A four-state model of the double occupancy of C6 in 1,2-oxaborine, bounded by hand

1,2-Oxaborine, C₄H₅BO, is the planar ring O–BH–CH–CH–CH–CH, numbered 1 to 6 in that order. The ring atoms lie on a circle in the yz plane, with z pointing from its centre to O1 and numbers increasing from +z towards +y, and outside bonds are radial. It has O1–B2 = 1.39, B2–C3 = 1.53, C3–C4 = 1.38, C4–C5 = 1.43, C5–C6 = 1.37, C6–O1 = 1.33, B–H = 1.19 and C–H = 1.09 Å. Take the Coulomb Hamiltonian Ĥ of 6 π electrons (36 more are frozen) in 6 orbitals: π₁² π₂² π₃² of Hartree–Fock (RHF) in cc-pVDZ, and the 3 virtual π combinations closest to the STO-3G space. A is the double occupancy of C6, n↑n↓ in its atomic π orbital. Atomic orbitals are the valence STO-3G functions, projected on the active orbitals and Löwdin-orthogonalized.

Keep only the RHF determinant Φ and the normalized parts π₃² → π₄² of ĤΦ, π₃ → π₄ of AΦ and π₂² → π₄² of ĤΦ. In that order, rounding defines a finite model. With rows separated by semicolons, the energy above Φ's, in 0.01 Eh, is
H = [0, 6, 0, 7; 6, 57, 2, 7; 0, 2, 32, −1; 7, 7, −1, 77],
and A = 0.2172 + 0.01B, with
B = [0, 6, 16, 1; 6, −1, 15, 1; 16, 15, 5, −1; 1, 1, −1, 23].
Enclose ⟨B⟩ in the lowest eigenvector ψ of H, whose eigenvalue is E₀. Bounds are rounded outwards.

The bounds on s² and 2sΔ, and the second proof's energy U, are rounded up before they are used. Widths and the percentage come from the printed numbers.

Without its first row and column, H has Gershgorin discs that start at 57 − 2 − 7 = 48, 32 − 2 − 1 = 29 and 77 − 7 − 1 = 69. By interlacing, its second eigenvalue is at least β = 29. The discs of B give −27 ≤ B ≤ 37. A trial vector with mean energy U and variance σ² is within an angle of ψ whose sine s obeys s² ≤ σ²/(σ² + (β − U)²). If B has mean b and variance Δ² in it, splitting ψ along and across it gives b − 2sΔ − s²(b + 27) ≤ ⟨B⟩ ≤ b + 2sΔ + s²(37 − b).

Φ itself has U = b = 0, σ² = 6² + 7² = 85 and Δ² = 6² + 16² + 1² = 293. So s² ≤ 85/(85 + 29²) ≈ 0.0918, 2sΔ ≤ 10.4, and ⟨B⟩ lies in [−13, 14].

First-order perturbation theory gives (1, −6/57, 0/32, −7/77), and 20 times that rounds to v = (20, −2, 0, −2). Then v·v = 408, Hv = (−26, −8, −2, −28) and Bv = (−14, 120, 292, −28), so U = −448/408 ≈ −1.09804, σ² = 1528/408 − U² ≈ 2.5394, b = −464/408 ≈ −1.137 and Δ² = 100644/408 − b² ≈ 245.4. So s² ≤ 2.5394/(2.5394 + 30.098²) ≈ 0.00280, 2sΔ ≤ 1.66, and ⟨B⟩ lies in [−2.9, 0.7].

Correcting each entry but the first by its residual over H_ii − U gives (20, −2 + 10.2/58.1, 2/33.1, −2 + 30.2/78.1), and 5 times that rounds to v = (100, −9, 0, −8). Then v·v = 10145, Hv = (−110, 31, −10, 21) and Bv = (−62, 601, 1473, −93), so U = −11447/10145 ≈ −1.1283391, σ² = 13602/10145 − U² ≈ 0.067610, b = −10865/10145 ≈ −1.071 and Δ² = 2543423/10145 − b² ≈ 249.6. So s² ≤ 0.067610/(0.067610 + 30.128²) ≈ 7.45×10⁻⁵, 2sΔ ≤ 0.273, and ⟨B⟩ lies in [−1.35, −0.79].

A second proof needs no gap. If H + λB − L is positive, its mean in ψ gives λ⟨B⟩ ≥ L − E₀ ≥ L − U, with U = −1.1283 from the last v. Each L is just under the lowest eigenvalue of H + λB, found numerically, at the best of 12 round λ of each sign. For λ = 0.01 and L = −1.1405 that matrix is [1.1405, 6.06, 0.16, 7.01; 6.06, 58.1305, 2.15, 7.01; 0.16, 2.15, 33.1905, −1.01; 7.01, 7.01, −1.01, 78.3705]. Eliminating from the last row up, exactly but shown rounded, leaves [0.51348, 5.43298, 0.25034; 5.43298, 57.50348, 2.24034; 0.25034, 2.24034, 33.17748], then [0.51159, 5.41607; 5.41607, 57.3522], and finally 0.51159 − 5.41607²/57.3522 ≈ 0.0001. All pivots are positive, so ⟨B⟩ ≥ (−1.1405 + 1.1283)/0.01 = −1.22.

For λ = −0.01 and L = −1.1201 that matrix is [1.1201, 5.94, −0.16, 6.99; 5.94, 58.1301, 1.85, 6.99; −0.16, 1.85, 33.0701, −0.99; 6.99, 6.99, −0.99, 77.8901]. Eliminating from the last row up, exactly but shown rounded, leaves [0.4928, 5.3127, −0.07116; 5.3127, 57.5028, 1.93884; −0.07116, 1.93884, 33.05752], then [0.49265, 5.31688; 5.31688, 57.38909], and finally 0.49265 − 5.31688²/57.38909 ≈ 6×10⁻⁵. All pivots are positive, so ⟨B⟩ ≤ (−1.1201 + 1.1283)/(−0.01) = −0.82.

The second proof's interval is 1.4 times narrower than the first proof's best. Together they put ⟨B⟩ in [−1.22, −0.82], and this model's ⟨A⟩ in [0.205, 0.209]. Diagonalization (uncertified) gives E₀ = −1.1295, a second eigenvalue of 31.8 against β = 29, and ⟨B⟩ = −1.017, of whose size the width is 39%. With all ¹A′ states of these orbitals, ⟨A⟩ would be 0.166; the bounds cover neither the truncation nor the rounding.